Ground-state bootstrap of an anharmonic well in a magnetic field

A spinless particle of unit mass and charge moves in ℝ², with ħ = 1, in a uniform field B = 4 across the plane. H = ½(p − A)² + V, with A = ½B(−y, x) and
  V = x² + 0.25x⁴ + 0.5y² + 0.5y⁴ − x + 0.1xy².
Bound the ground energy E₀ on both sides.

Bounds, including those on V and trial energies, are rounded outwards (lower ones down, upper ones up). Widths, growth factors and percentages come from the printed numbers, and keep two significant digits.

Expanded,
  H = 0.5p_x² + 0.5p_y² − 2xp_y + 2yp_x + 0.25x⁴ + 0.5y⁴ + 0.1xy² + 3x² + 2.5y² − x.
Means are averaged over the symmetry y → −y with complex conjugation. The equations of motion are
  i[H, x] = p_x + 2y
  i[H, y] = p_y − 2x
  i[H, p_x] = 2p_y − x³ − 0.1y² − 6x + 1
  i[H, p_y] = −2p_x − 2y³ − 0.2xy − 5y
and stationarity gives
  O = y: ⟨p_y⟩ − 2⟨x⟩ = 0
  O = p_x: 2⟨p_y⟩ − ⟨x³⟩ − 0.1⟨y²⟩ − 6⟨x⟩ + 1 = 0
  O = xy: ⟨xp_y⟩ + ⟨yp_x⟩ − 2⟨x²⟩ + 2⟨y²⟩ = 0
  O = xp_x: ⟨p_x²⟩ + 2⟨xp_y⟩ + 2⟨yp_x⟩ − ⟨x⁴⟩ − 0.1⟨xy²⟩ − 6⟨x²⟩ + ⟨x⟩ = 0
  O = yp_y: ⟨p_y²⟩ − 2⟨xp_y⟩ − 2⟨yp_x⟩ − 2⟨y⁴⟩ − 0.2⟨xy²⟩ − 5⟨y²⟩ = 0
No operator lowers the ground energy, so ⟨O†[H, O]⟩ ≥ 0:
  O = x − iy: −⟨xp_y⟩ + ⟨yp_x⟩ + 2⟨x²⟩ + 2⟨y²⟩ + 1 ≥ 0
  O = p_x + ip_y: −2⟨p_x²⟩ − 2⟨p_y²⟩ + ⟨x³p_y⟩ − 2⟨y³p_x⟩ − 0.2⟨xyp_x⟩ + 0.1⟨y²p_y⟩ + 6⟨xp_y⟩ − 5⟨yp_x⟩ − ⟨p_y⟩ + 1.5⟨x²⟩ + 3⟨y²⟩ + 0.1⟨x⟩ + 5.5 ≥ 0
  O = p_x − ip_y: 2⟨p_x²⟩ + 2⟨p_y²⟩ − ⟨x³p_y⟩ + 2⟨y³p_x⟩ + 0.2⟨xyp_x⟩ − 0.1⟨y²p_y⟩ − 6⟨xp_y⟩ + 5⟨yp_x⟩ + ⟨p_y⟩ + 1.5⟨x²⟩ + 3⟨y²⟩ + 0.1⟨x⟩ + 5.5 ≥ 0
  O = p_x − ix: −⟨p_x²⟩ + 2⟨xp_y⟩ − 2⟨yp_x⟩ − ⟨x⁴⟩ − 0.1⟨xy²⟩ − 4.5⟨x²⟩ + ⟨x⟩ + 3.5 ≥ 0
  O = p_y − iy: −⟨p_y²⟩ + 2⟨xp_y⟩ − 2⟨yp_x⟩ − 2⟨y⁴⟩ − 0.2⟨xy²⟩ − 2⟨y²⟩ + 0.1⟨x⟩ + 3 ≥ 0
Products of x and p are Weyl-ordered.

The lowest Landau level and V ≥ −0.238, which a sum of squares proves, give E₀ ≥ 1.762. With mixed moments, H equals 2.18 + v†Gv, where the positive pivots of G's Gaussian elimination show that it is a sum of squares:
  v = (p_y, ip_x, y², x², iy, x, 1), G = [0.5, −0.407, 0, 0, −1.17, −1, 0; −0.407, 0.5, 0.018, 0.066, 1, 1.23, −0.177; 0, 0.018, 0.5, 0, 0.005, 0.05, −0.135; 0, 0.066, 0, 0.25, 0.017, 0, −0.0785; −1.17, 1, 0.005, 0.017, 2.77, 2.46, −0.046; −1, 1.23, 0.05, 0, 2.46, 3.157, −0.434; 0, −0.177, −0.135, −0.0785, −0.046, −0.434, 0.22], pivots ≈ 0.50, 0.17, 0.50, 0.22, 0.019, 0.013, 0.0044
So E₀ ≥ 2.18.

By themselves, squares O†O with O above weight 2 add nothing, since their leading terms can't cancel. They count in the rows that impose both ⟨O†O⟩ ≥ 0 and ⟨O†[H, O]⟩ ≥ 0. The weights are 1 for x and y and 2 for each momentum. The table has the least and greatest ⟨H⟩ that the constraints allow, for all O up to a weight, from exactly checked semidefinite duals. The width between them is relative to E₀ − min V ≈ 2.49.

constraints | free moments | lower | upper | width | seconds
squares only | 16 | 2.192 | none | — | 0.02
both, weight 2 | 13 | 2.192 | 2.37 | 0.071 | 0.04
both, weight 3 | 27 | 2.25435 | 2.2575 | 0.0013 | 0.1
both, weight 4 | 43 | 2.25449579 | 2.2545028 | 2.8×10⁻⁶ | 0.4
both, weight 5 | 70 | 2.25449612 | 2.25449613 | 4.0×10⁻⁹ | 3

A trial state with 46 oscillator states a mode gives E₀ ≤ 2.25449613. With constraints left out at weight 3, each bound's distance from the opposite end of the best interval, [2.25449612, 2.25449613], grows by the factor in brackets:

restriction | lower | upper
momenta appear in no product | 2.2490 (×38) | 2.37 (×38)
no O above weight 2 mixes variables | 2.25401 (×3.3) | 2.2587 (×1.4)
⟨O†[H, O]⟩ ≥ 0 only to weight 2, stationarity kept | 2.192 (×430) | 2.37 (×38)
⟨O†O⟩ only to weight 2 | 2.211 (×300) | 2.37 (×38)

With ⟨H⟩ at most the trial state's energy, the constraints bound other means, beside uncertified values.

mean of | certified at weight 3 | an optimum with squares only
L = xp_y − yp_x | [0.2719, 0.2731] | 0.28
x² + y² | [0.52564, 0.52623] | 0.55
x | [0.36609, 0.36632] | 0.37
x² − y² | [0.10875, 0.10964] | 0.080
(x² + y²)² | [0.5185, 0.5204] | 0.40

The trial states (x + iy)ᵐ exp(−(x² + y²)/4v) have energies
  m = 0: 0.25/v + 5.5v + 2.25v² ≤ 2.440 at v = 0.2
  m = 1: 0.5/v − 2 + 11v + 6.75v² ≤ 2.966 at v = 0.19
At B = 0, weight 3 and a trial state put the ground energy in [1.31476, 1.31564], so the diamagnetic shift is in [0.938856, 0.939737]. Keeping the zero-field state adds B²⟨x² + y²⟩/8 ≈ 1.395, which is 48% above the shift's upper bound. In other fields, at weight 3:

B | E₀ | ⟨xp_y − yp_x⟩
2 | [1.5887, 1.5956] | [0.1187, 0.1252]
6 | [3.0960, 3.0977] | [0.4510, 0.4574]
8 | [4.01065, 4.01159] | [0.6453, 0.6514]